H in an anisotropic trap, m = 1, odd in z: a two-sided bound from Temple's inequality, and the terms that raise the lower bound

An electron moves at distance r from a charge 1 fixed at the origin, and at distance ρ from the z axis. A harmonic trap centred on the origin has frequency 0.025 along z and 0.008 across. E is the lowest level with angular momentum 1 about the z axis that is odd in z. In atomic units
  H = −∇²/2 + V, with V = −1/r + ρ²/31250 + z²/3200.
The task is to bound E from both sides, without a basis set. Proved bounds are rounded outwards at each step, starting from unrounded values. The window and the final percentages come from the printed energies, and a number after “at most” is rounded up.

The configurations are 0 ≤ ρ ≤ r, and V = −1/r + r²/3200 − 561ρ²/2000000. The lowest state is unique and has no nodes beyond those that its symmetry forces, so it is χ times a function of r and ρ, where χ = (x + iy)z. As ∇²χ = 0, ∇²(χf) = χΔf, where Δf = ∇²f + 2∇χ·∇f/χ. Then
  |∇r|² = 1, |∇ρ|² = 1, ∇r·∇ρ = ρ/r, Δr = 6/r, Δρ = 3/ρ.

Let E₁ be the next level among states of this form, or the start of their continuum if there is none. On these states (H − E)(H − E₁) ≥ 0, as no level lies between. For a trial state with mean ⟨H⟩ < E₁ and variance σ² = ⟨H²⟩ − ⟨H⟩², that gives
  ⟨H⟩ − σ²/(E₁ − ⟨H⟩) ≤ E ≤ ⟨H⟩ (Temple's inequality).
E₁ may be replaced by a proved lower bound that is still above ⟨H⟩, but not by a variational estimate, which is too high. So first bound E₁ from below.

Share the kinetic energy between K = −κ∇²/2 − 1/r and L = −η²∇²/2 + ρ²/31250 + z²/3200, with κ + η² = 1.
Take K first. This is hydrogen-like, with levels −1/(2κn²), and among all states with this symmetry there is one with n = 3 below those with n = 4. So its two lowest levels are at least K₀ = −1/(18κ) and K₁ = −1/(32κ).
Now take L. This is an oscillator with frequencies 0.008η across the axis and 0.025η along it. So its two lowest levels are at least L₀ = 0.0535η and L₁ = 0.0695η.
By Weyl's inequality, E₁ is at least K₁ + L₀ and at least K₀ + L₁. Scan η from 0 to 0.95 in steps of 0.05. Some of the results, including the best, are:
  η | K₁ + L₀ | K₀ + L₁
  0 | −0.0313 | −0.0556
  0.3 | −0.0183 | −0.0403
  0.6 | −0.0168 | −0.0452
  0.9 | −0.1164 | −0.2299
  0.5 | −0.0150 | −0.0394
The best is η = 0.5, which proves E₁ ≥ −0.0150.

Another way is to use 1/r ≤ 1/ρ, where ρ is the distance from the axis, and leave out the trap across it. The motions along and across the axis then separate. Across it, there is a two-dimensional hydrogen-like atom, with levels −1/(2n²), and with this angular momentum the lowest two have n = 3/2 and 5/2, and are −2/9 and −2/25. Along it, there is an oscillator of frequency 0.025, whose two lowest levels of this symmetry are 0.0375 and 0.0875. Exciting one or the other gives at least −0.0425 or −0.1348, which proves E₁ ≥ −0.1348.

The better of these is E₁ ≥ −0.015. Now take ψ = χP exp(−S). For any function g,
  H(χg exp(−S)) = χ(Wg + ∇S·∇g − Δg/2) exp(−S), with W = V + ΔS/2 − |∇S|²/2.
The variance is the mean square of Hψ/ψ − ⟨H⟩, the deviation of the local energy. Each round shows how much of it lies in a few regions, but chooses its term by scanning a fixed list of 20 terms for P and 3 for S, with S limited to three terms in all. A constant in a denominator is tried at two values, and the better is used. Terms are ranked by the lower bound that they give. The best term, one of the next four, the one with the lowest ⟨H⟩ and a few drawn at random are shortlisted and optimized more thoroughly, and the best of them is kept. A large variational calculation, which is no part of the proof, is done first to set the regions and the constants, to measure gains and to judge when to stop.
The tables below are only computed. Those of the shortlists use unrounded values, and leave out near-ties with the best. For each state that is kept, P is optimized again after S is rounded, and ⟨H⟩ and σ² are enclosed by quadrature with rigorous error bounds.

Start with S = 0.39r and P = 1. The local energy is
  W = 0.17/r − 0.07605 + 0.0003125r² − 0.0002805ρ²,
so its mean and variance follow from those of its terms, which are shown rounded:
  term | mean | covariances with the terms so far
  1/r | 0.130000 | 0.003380
  r² | 92.045 | −2.991, 5144
  ρ² | 52.597 | −1.709, 2939, 2421
Then ⟨H⟩ ≈ −0.039939 and σ² ≤ 1.21×10⁻⁴. Temple's correction is at most 1.21×10⁻⁴/0.0249 ≤ 0.00486, which proves −0.04480 ≤ E ≤ −0.03993.

Round 1. Of four regions, which may overlap, those with the most variance are:
  region | probability | share of σ² | mean deviation there
  r < 5 | 10% | 18% | 0.010
  r > 12 | 18% | 56% | 0.009
  ρ < 3 | 9% | 18% | 0.011
With S = αr, some shortlisted terms for P have these values of ∇S·∇g − Δg/2:
  g = ρ⁴/r³: −12ρ²/r³ + 15ρ⁴/r⁵ + αρ⁴/r⁴
  g = r² − ρ²: −3 + 2αr − 2αρ²/r
  g = ρ⁴: 4αρ⁴/r − 12ρ²
  g = 1/(50 + r²): 7/(50 + r²)² − 2αr/(50 + r²)² − 4r²/(50 + r²)³
With all the parameters optimized again for each shortlisted term:
  term | its coefficient | ⟨H⟩ | σ² | lower bound
  ρ⁴/r³ in P | 0.017 | −0.040280 | 9.57×10⁻⁵ | −0.04407
  r² − ρ² in S | 0.0047 | −0.040868 | 1.80×10⁻⁵ | −0.04157
  r² − ρ² in P | −0.0025 | −0.040896 | 2.74×10⁻⁵ | −0.04195
  ρ⁴ in P | no gain (meaning under about 1% of what is left to gain)
  1/(50 + r²) in P | −30 | −0.040440 | 5.56×10⁻⁵ | −0.04263
  r² in S | 0.0053 | −0.040465 | 4.41×10⁻⁵ | −0.04220
Keep r² − ρ² in S, although r² − ρ² in P gives a lower ⟨H⟩. Rounded, S = 0.345r + 0.0047(r² − ρ²) and P = 1.
Then ⟨H⟩ ≈ −0.0408591 and σ² ≤ 1.83×10⁻⁵. Temple's correction is at most 1.83×10⁻⁵/0.0258 ≤ 7.10×10⁻⁴, which proves −0.041570 ≤ E ≤ −0.040859.

Round 2. Of four regions, which may overlap, those with the most variance are:
  region | probability | share of σ² | mean deviation there
  r > 12 | 19% | 60% | 0.0057
  ρ < 3 | 7% | 11% | −0.0023
  ρ > 12 | 8% | 43% | 0.0081
With S = αr + β(r² − ρ²), some shortlisted terms for P have these values of ∇S·∇g − Δg/2:
  g = r³: −12r + 3αr² + 6βr³ − 6βrρ²
  g = ρ²/(5 + r): −4/(5 + r) + 2αρ²/(r(5 + r)) + 5ρ²/(r(5 + r)²) − αρ²/(5 + r)² − 2βrρ²/(5 + r)² + 2βρ⁴/(r(5 + r)²) − ρ²/(5 + r)³
With all the parameters optimized again for each shortlisted term:
  term | its coefficient | ⟨H⟩ | σ² | lower bound
  ρ²/(200 + r²) in P | −0.87 | −0.0411012 | 4.48×10⁻⁶ | −0.041273
  r³ in P | −0.000055 | −0.0411055 | 5.10×10⁻⁶ | −0.041301
  ρ²/(5 + r) in P | −0.042 | −0.0411353 | 2.04×10⁻⁶ | −0.041213
  r² in S | 0.0027 | −0.0411351 | 2.48×10⁻⁶ | −0.041230
  ρ² in S | 0.0027 | −0.0411351 | 2.48×10⁻⁶ | −0.041230
Keep ρ²/(5 + r) in P. Rounded, S = 0.313r + 0.0072(r² − ρ²) and P = 1 − 0.042ρ²/(5 + r).
Then ⟨H⟩ ≈ −0.04113655 and σ² ≤ 2.02×10⁻⁶. Temple's correction is at most 2.02×10⁻⁶/0.0261 ≤ 7.74×10⁻⁵, which proves −0.0412140 ≤ E ≤ −0.0411365.

Round 3. Of four regions, which may overlap, those with the most variance are:
  region | probability | share of σ² | mean deviation there
  r > 12 | 15% | 60% | 0.0012
  ρ < 3 | 7% | 16% | within ±0.00005
  ρ > 12 | 6% | 41% | 0.0015
With S = αr + β(r² − ρ²), some shortlisted terms for P have these values of ∇S·∇g − Δg/2:
  g = 1/(50 + r²): 7/(50 + r²)² − 2αr/(50 + r²)² − 4βr²/(50 + r²)² + 4βρ²/(50 + r²)² − 4r²/(50 + r²)³
  g = ρ²/(20 + r): −4/(20 + r) + 2αρ²/(r(20 + r)) + 5ρ²/(r(20 + r)²) − αρ²/(20 + r)² − 2βrρ²/(20 + r)² + 2βρ⁴/(r(20 + r)²) − ρ²/(20 + r)³
  g = r² − ρ²: −3 + 2αr − 2αρ²/r + 4βr² − 4βρ²
With all the parameters optimized again for each shortlisted term:
  term | its coefficient | ⟨H⟩ | σ² | lower bound
  1/(50 + r²) in P | −8.9 | −0.04114170 | 1.45×10⁻⁶ | −0.0411971
  ρ²/(r(20 + r)) in P | no gain
  ρ²/(20 + r) in P | −0.0089 | −0.04113626 | 2.00×10⁻⁶ | −0.0412127
  r² in S | 0.0014 | −0.04114746 | 1.11×10⁻⁶ | −0.0411899
  r² − ρ² in P | −0.0014 | −0.04114929 | 6.99×10⁻⁷ | −0.0411760
Keep r² − ρ² in P. Rounded, S = 0.316r + 0.0052(r² − ρ²) and P = 1 − 0.039ρ²/(5 + r) − 0.0014(r² − ρ²).
Then ⟨H⟩ ≈ −0.04114998 and σ² ≤ 6.88×10⁻⁷. Temple's correction is at most 6.88×10⁻⁷/0.0261 ≤ 2.64×10⁻⁵, which proves −0.0411764 ≤ E ≤ −0.0411499.

Round 4. Of four regions, which may overlap, those with the most variance are:
  region | probability | share of σ² | mean deviation there
  r > 12 | 15% | 53% | 0.0009
  ρ < 3 | 7% | 26% | 0.0004
  ρ > 12 | 6% | 38% | 0.0010
With S = αr + β(r² − ρ²), some shortlisted terms for P have these values of ∇S·∇g − Δg/2:
  g = ρ²: 2αρ²/r − 4
  g = ρ⁶/r⁵: −24ρ⁴/r⁵ + 30ρ⁶/r⁷ + αρ⁶/r⁶ − 10βρ⁶/r⁵ + 10βρ⁸/r⁷
  g = ρ⁴/r²: −12ρ²/r² + 11ρ⁴/r⁴ + 2αρ⁴/r³ − 4βρ⁴/r² + 4βρ⁶/r⁴
  g = ρ⁴: 4αρ⁴/r − 12ρ²
With all the parameters optimized again for each shortlisted term:
  term | its coefficient | ⟨H⟩ | σ² | lower bound
  ρ² in P | no gain
  ρ⁶/r⁵ in P | 0.00065 | −0.04114988 | 6.52×10⁻⁷ | −0.0411748
  ρ⁴/r² in P | 0.000065 | −0.04114951 | 6.85×10⁻⁷ | −0.0411757
  ρ⁴ in P | 0.00000021 | −0.04115062 | 6.15×10⁻⁷ | −0.0411741
  r² in S | 0.0011 | −0.04115352 | 3.50×10⁻⁷ | −0.0411669
Keep r² in S. Rounded, S = 0.317r + 0.0037(r² − ρ²) + 0.0011r² and P = 1 − 0.025ρ²/(5 + r) − 0.0016(r² − ρ²).
Then ⟨H⟩ ≈ −0.04115318 and σ² ≤ 3.65×10⁻⁷. Temple's correction is at most 3.65×10⁻⁷/0.0261 ≤ 1.40×10⁻⁵, which proves −0.0411672 ≤ E ≤ −0.0411531.

Round 5. Of four regions, which may overlap, those with the most variance are:
  region | probability | share of σ² | mean deviation there
  r < 5 | 9% | 34% | 0.0003
  r > 12 | 15% | 39% | 0.00043
  ρ < 3 | 8% | 33% | within ±0.00005
With S = αr + β(r² − ρ²) + γr², some shortlisted terms for P have these values of ∇S·∇g − Δg/2:
  g = 1/(200 + r²): 7/(200 + r²)² − 2αr/(200 + r²)² − 4βr²/(200 + r²)² + 4βρ²/(200 + r²)² − 4γr²/(200 + r²)² − 4r²/(200 + r²)³
  g = ρ⁶/r⁴: −24ρ⁴/r⁴ + 26ρ⁶/r⁶ + 2αρ⁶/r⁵ − 8βρ⁶/r⁴ + 8βρ⁸/r⁶ + 4γρ⁶/r⁴
  g = r: −3/r + α + 2βr − 2βρ²/r + 2γr
  g = ρ⁶/r⁵: −24ρ⁴/r⁵ + 30ρ⁶/r⁷ + αρ⁶/r⁶ − 10βρ⁶/r⁵ + 10βρ⁸/r⁷ + 2γρ⁶/r⁵
  g = ρ⁴/r²: −12ρ²/r² + 11ρ⁴/r⁴ + 2αρ⁴/r³ − 4βρ⁴/r² + 4βρ⁶/r⁴ + 4γρ⁴/r²
With all the parameters optimized again for each shortlisted term:
  term | its coefficient | ⟨H⟩ | σ² | lower bound
  1/(200 + r²) in P | −58 | −0.04115456 | 1.00×10⁻⁷ | −0.0411584
  ρ⁶/r⁴ in P | 0.00046 | −0.04115356 | 3.31×10⁻⁷ | −0.0411662
  r in P | −0.0045 | −0.04115360 | 3.35×10⁻⁷ | −0.0411664
  ρ⁶/r⁵ in P | no gain
  ρ⁴/r² in P | 0.00080 | −0.04115420 | 2.21×10⁻⁷ | −0.0411627
Keep 1/(200 + r²) in P. Rounded, S = 0.326r + 0.0036(r² − ρ²) + 0.0016r² and P = 1 − 0.0203ρ²/(5 + r) − 0.00137(r² − ρ²) − 58/(200 + r²).
Then ⟨H⟩ ≈ −0.041154588 and σ² ≤ 9.99×10⁻⁸. Temple's correction is at most 9.99×10⁻⁸/0.0261 ≤ 3.83×10⁻⁶, which proves −0.04115842 ≤ E ≤ −0.04115458.

Round 6. Of four regions, which may overlap, those with the most variance are:
  region | probability | share of σ² | mean deviation there
  r < 5 | 9% | 29% | 0.00008
  r > 12 | 15% | 47% | −0.00002
  ρ > 12 | 5% | 33% | −0.00039
With S = αr + β(r² − ρ²) + γr², some shortlisted terms for P have these values of ∇S·∇g − Δg/2:
  g = rρ⁴: −12rρ² − 7ρ⁴/r + 5αρ⁴ + 2βrρ⁴ − 2βρ⁶/r + 10γrρ⁴
  g = ρ²: −4 + 2αρ²/r + 4γρ²
  g = ρ²/r: −4/r + 4ρ²/r³ + αρ²/r² − 2βρ²/r + 2βρ⁴/r³ + 2γρ²/r
With all the parameters optimized again for each shortlisted term:
  term | its coefficient | ⟨H⟩ | σ² | lower bound
  ρ²/(20 + r) in P | −0.0063 | −0.041154472 | 9.99×10⁻⁸ | −0.04115829
  rρ⁴ in P | 0.0000000079 | −0.041154744 | 8.59×10⁻⁸ | −0.04115803
  ρ² in P | no gain
  ρ²/(200 + r²) in P | −0.31 | −0.041155003 | 2.41×10⁻⁸ | −0.04115592
  ρ²/r in P | 0.0033 | −0.041154616 | 6.81×10⁻⁸ | −0.04115722
Keep ρ²/(200 + r²) in P. Rounded, S = 0.331r + 0.0039(r² − ρ²) + 0.0017r² and P = 1 − 0.0054ρ²/(5 + r) − 0.00122(r² − ρ²) − 83/(200 + r²) − 0.31ρ²/(200 + r²).
Then ⟨H⟩ ≈ −0.0411549944 and σ² ≤ 2.47×10⁻⁸. Temple's correction is at most 2.47×10⁻⁸/0.0261 ≤ 9.47×10⁻⁷, which proves −0.041155942 ≤ E ≤ −0.041154994.

Round 7. Of four regions, which may overlap, those with the most variance are:
  region | probability | share of σ² | mean deviation there
  r > 12 | 15% | 72% | −0.00003
  ρ < 3 | 8% | 5% | −0.00003
  ρ > 12 | 5% | 51% | 0.00002
With S = αr + β(r² − ρ²) + γr², some shortlisted terms for P have these values of ∇S·∇g − Δg/2:
  g = r²ρ²: −4r² − 11ρ² + 4αrρ² + 4βr²ρ² − 4βρ⁴ + 8γr²ρ²
  g = r³: −12r + 3αr² + 6βr³ − 6βrρ² + 6γr³
  g = 1/(50 + r²): 7/(50 + r²)² − 2αr/(50 + r²)² − 4βr²/(50 + r²)² + 4βρ²/(50 + r²)² − 4γr²/(50 + r²)² − 4r²/(50 + r²)³
  g = ρ⁴/r: −12ρ²/r + 6ρ⁴/r³ + 3αρ⁴/r² − 2βρ⁴/r + 2βρ⁶/r³ + 6γρ⁴/r
With all the parameters optimized again for each shortlisted term:
  term | its coefficient | ⟨H⟩ | σ² | lower bound
  r²ρ² in P | −0.00000016 | −0.041155071 | 1.68×10⁻⁸ | −0.04115571
  r in P | −0.0055 | −0.041155083 | 1.62×10⁻⁸ | −0.04115570
  ρ⁶/r⁴ in P | 0.000024 | −0.041155044 | 1.85×10⁻⁸ | −0.04115575
  r³ in P | −0.0000047 | −0.041155080 | 1.64×10⁻⁸ | −0.04115571
  1/(50 + r²) in P | 0.80 | −0.041155050 | 1.99×10⁻⁸ | −0.04115581
  ρ⁴/r in P | 0.000054 | −0.041155106 | 1.23×10⁻⁸ | −0.04115558
Keep ρ⁴/r in P. Rounded, S = 0.33r + 0.0064(r² − ρ²) + 0.0029r² and P = 1 − 0.0083ρ²/(5 + r) + 0.00414(r² − ρ²) − 16/(200 + r²) + 0.24ρ²/(200 + r²) + 0.000055ρ⁴/r.
Then ⟨H⟩ ≈ −0.0411551004 and σ² ≤ 1.27×10⁻⁸. Temple's correction is at most 1.27×10⁻⁸/0.0261 ≤ 4.87×10⁻⁷, which proves −0.041155588 ≤ E ≤ −0.041155100.

Round 8. Of four regions, which may overlap, those with the most variance are:
  region | probability | share of σ² | mean deviation there
  r > 12 | 15% | 56% | −0.00004
  ρ < 3 | 8% | 15% | 0.00008
  ρ > 12 | 5% | 37% | 0.00003
With S = αr + β(r² − ρ²) + γr², some shortlisted terms for P have these values of ∇S·∇g − Δg/2:
  g = r²: −7 + 2αr + 4βr² − 4βρ² + 4γr²
  g = rρ²: −4r − 5ρ²/r + 3αρ² + 2βrρ² − 2βρ⁴/r + 6γrρ²
With all the parameters optimized again for each shortlisted term:
  term | its coefficient | ⟨H⟩ | σ² | lower bound
  r² in P | 0.00072 | −0.0411551658 | 4.79×10⁻⁹ | −0.041155349
  ρ⁴/(20 + r)² in P | 0.0063 | −0.0411551686 | 3.84×10⁻⁹ | −0.041155315
  ρ²/(50 + r²) in P | −0.030 | −0.0411551475 | 8.87×10⁻⁹ | −0.041155487
  rρ² in P | 0.000062 | −0.0411551700 | 3.53×10⁻⁹ | −0.041155305
Keep rρ² in P. Rounded, S = 0.33r + 0.0056(r² − ρ²) + 0.00354r² and P = 1 − 0.0044ρ²/(5 + r) + 0.00366(r² − ρ²) − 23/(200 + r²) + 0.201ρ²/(200 + r²) + 0.000031ρ⁴/r + 0.000061rρ².
Then ⟨H⟩ ≈ −0.0411551688 and σ² ≤ 3.63×10⁻⁹. Temple's correction is at most 3.63×10⁻⁹/0.0261 ≤ 1.40×10⁻⁷, which proves −0.041155309 ≤ E ≤ −0.041155168.
Only eight rounds were planned, so stop here.

The window is 1.4×10⁻⁷ wide. The large variational calculation gives E ≈ −0.041155186 and E₁ ≤ 0.0022 (computed). So 87% of the window lies below E, and a better bound on E₁ could cut Temple's correction by at most 40%.